Temple's inequality by Wick ordering in two dimensions

(a) A particle in two dimensions has H = −∇² + V with V = x⁴/5 + x²y²/5 + y⁴/5 + x² + y² (ħ²/2m = 1). E₀ is its lowest energy. Enclose E₀ from the mean and variance of H in a Gaussian.
(b) As in (a), with V = x⁴ + x²y²/5 + y⁴/5 + x² + y².
(c) As in (a), with V = 2x⁴ + x²y²/5 + y⁴/5 + x² + y².

Bounds are rounded outwards (lower ones down, upper ones up), and energy variances are rounded up. Gaps and percentages come from the rounded numbers as printed.

(a) The ground state is unchanged by every reversal of coordinates that keeps V; let E₁ be the next such level. With V₀ = 16x²/9 + 16y²/9,
  V − V₀ = (1/5)(x² + y²/2 − 35/18)² + (3/20)(y² − 35/27)² − 245/243
V₀'s first such excited state is the one that grows as x² times its Gaussian, at 4/3 + 4/3 + 8/3 + 8/3 = 8, so E₁ ≥ 8 − 245/243 > 69/10 = ρ. If E₁ ≥ ρ, then (H − E₀)(H − ρ) ≥ 0, so a state of mean energy η < ρ and variance σ² gives Temple's bounds η − σ²/(ρ − η) ≤ E₀ ≤ η.

If a Gaussian φ² gives x the variance α, the Wick powers :x²: = x² − α, :x³: = x³ − 3αx and :x⁴: = x⁴ − 6αx² + 3α² are orthogonal, with ⟨(:xⁿ:)²⟩ = n!αⁿ. Mixed powers are their products. In them, the constant term of Hφ/φ is η and the rest gives σ².

Take φ = e^(−3x²/4 − 3y²/4), with variances (1/3, 1/3). Then
  Hφ/φ = x⁴/5 + x²y²/5 + y⁴/5 − 5x²/4 − 5y²/4 + 3
    = (1/5):x⁴: + (1/5):x²y²: + (1/5):y⁴: − (47/60):x²: − (47/60):y²: + 209/90
  σ² = (1/5)²(8/27) + (1/5)²(4/81) + (1/5)²(8/27) + (47/60)²(2/9) + (47/60)²(2/9) ≤ 0.299
with 46% of that from :x²:. So η = 209/90 and E₀ ≥ 209/90 − 0.299/(69/10 − 209/90) > 2.2569.

Take φ = e^(−5x²/8 − 5y²/8), with variances (2/5, 2/5). Then
  Hφ/φ = x⁴/5 + x²y²/5 + y⁴/5 − 9x²/16 − 9y²/16 + 5/2
    = (1/5):x⁴: + (1/5):x²y²: + (1/5):y⁴: − (1/400):x²: − (1/400):y²: + 1137/500
  σ² = (1/5)²(384/625) + (1/5)²(64/625) + (1/5)²(384/625) + (1/400)²(8/25) + (1/400)²(8/25) ≤ 0.0533
with 46% of that from :x⁴:. So η = 1137/500 and E₀ ≥ 1137/500 − 0.0533/(69/10 − 1137/500) > 2.2624.

So 2.2624 ≤ E₀ ≤ 2.2740, a gap of 0.51% of the zero-point energy. Numerically (uncertified) E₀ ≈ 2.26948. On the same scale the lower bounds 2.2569 and 2.2624 miss it by 0.55% and 0.31%, and the upper bounds 2.3223 and 2.2740 by 2.3% and 0.20%.

(b) With V₀ = 9x²/4 + 9y²/4,
  V − V₀ = (x² + y²/10 − 5/8)² + (19/100)(y² − 225/76)² − 625/304
V₀'s first such excited state is the one that grows as x² times its Gaussian, at 3/2 + 3/2 + 3 + 3 = 9, so E₁ ≥ 9 − 625/304 > 69/10 = ρ.

Take φ = e^(−x² − y²/2), with variances (1/4, 1/2). Then
  Hφ/φ = x⁴ + x²y²/5 + y⁴/5 − 3x² + 3
    = :x⁴: + (1/5):x²y²: + (1/5):y⁴: − (7/5):x²: + (13/20):y²: + 209/80
  σ² = (3/32) + (1/5)²(1/16) + (1/5)²(3/2) + (7/5)²(1/8) + (13/20)²(1/2) ≤ 0.613
with 40% of that from :x²:. So η = 209/80 and E₀ ≥ 209/80 − 0.613/(69/10 − 209/80) > 2.469.

Take φ = e^(−5x²/6 − 2y²/3), with variances (3/10, 3/8). Then
  Hφ/φ = x⁴ + x²y²/5 + y⁴/5 − 16x²/9 − 7y²/9 + 3
    = :x⁴: + (1/5):x²y²: + (1/5):y⁴: + (7/72):x²: − (241/900):y²: + 4083/1600
  σ² = (243/1250) + (1/5)²(81/1600) + (1/5)²(243/512) + (7/72)²(9/50) + (241/900)²(9/32) ≤ 0.238
with 82% of that from :x⁴:. So η = 4083/1600 and E₀ ≥ 4083/1600 − 0.238/(69/10 − 4083/1600) > 2.497.

So 2.497 ≤ E₀ ≤ 2.552, a gap of 2.2% of the zero-point energy. Numerically (uncertified) E₀ ≈ 2.5353. On the same scale the lower bounds 2.469 and 2.497 miss it by 2.6% and 1.5%, and the upper bounds 2.613 and 2.552 by 3.1% and 0.66%.

(c) With V₀ = 9x²/4 + 9y²/4,
  V − V₀ = 2(x² + y²/20 − 5/16)² + (39/200)(y² − 475/156)² − 625/312
V₀'s first such excited state is the one that grows as x² times its Gaussian, at 3/2 + 3/2 + 3 + 3 = 9, so E₁ ≥ 9 − 625/312 > 69/10 = ρ.

Take φ = e^(−x² − y²/2), with variances (1/4, 1/2). Then
  Hφ/φ = 2x⁴ + x²y²/5 + y⁴/5 − 3x² + 3
    = 2:x⁴: + (1/5):x²y²: + (1/5):y⁴: + (1/10):x²: + (13/20):y²: + 14/5
  σ² = 2²(3/32) + (1/5)²(1/16) + (1/5)²(3/2) + (1/10)²(1/8) + (13/20)²(1/2) ≤ 0.65
with 58% of that from :x⁴:. So η = 14/5 and E₀ ≥ 14/5 − 0.65/(69/10 − 14/5) = 1083/410 > 2.641.

Take φ = e^(−x² − 2y²/3), with variances (1/4, 3/8). Then
  Hφ/φ = 2x⁴ + x²y²/5 + y⁴/5 − 3x² − 7y²/9 + 10/3
    = 2:x⁴: + (1/5):x²y²: + (1/5):y⁴: + (3/40):x²: − (5/18):y²: + 2659/960
  σ² = 2²(3/32) + (1/5)²(9/256) + (1/5)²(243/512) + (3/40)²(1/8) + (5/18)²(9/32) ≤ 0.418
with 90% of that from :x⁴:. So η = 2659/960 and E₀ ≥ 2659/960 − 0.418/(69/10 − 2659/960) > 2.668.

So 2.668 ≤ E₀ ≤ 2.770, a gap of 3.7% of the zero-point energy. Numerically (uncertified) E₀ ≈ 2.7467. On the same scale the lower bounds 2.641 and 2.668 miss it by 3.8% and 2.9%, and the upper bounds 2.800 and 2.770 by 1.9% and 0.85%.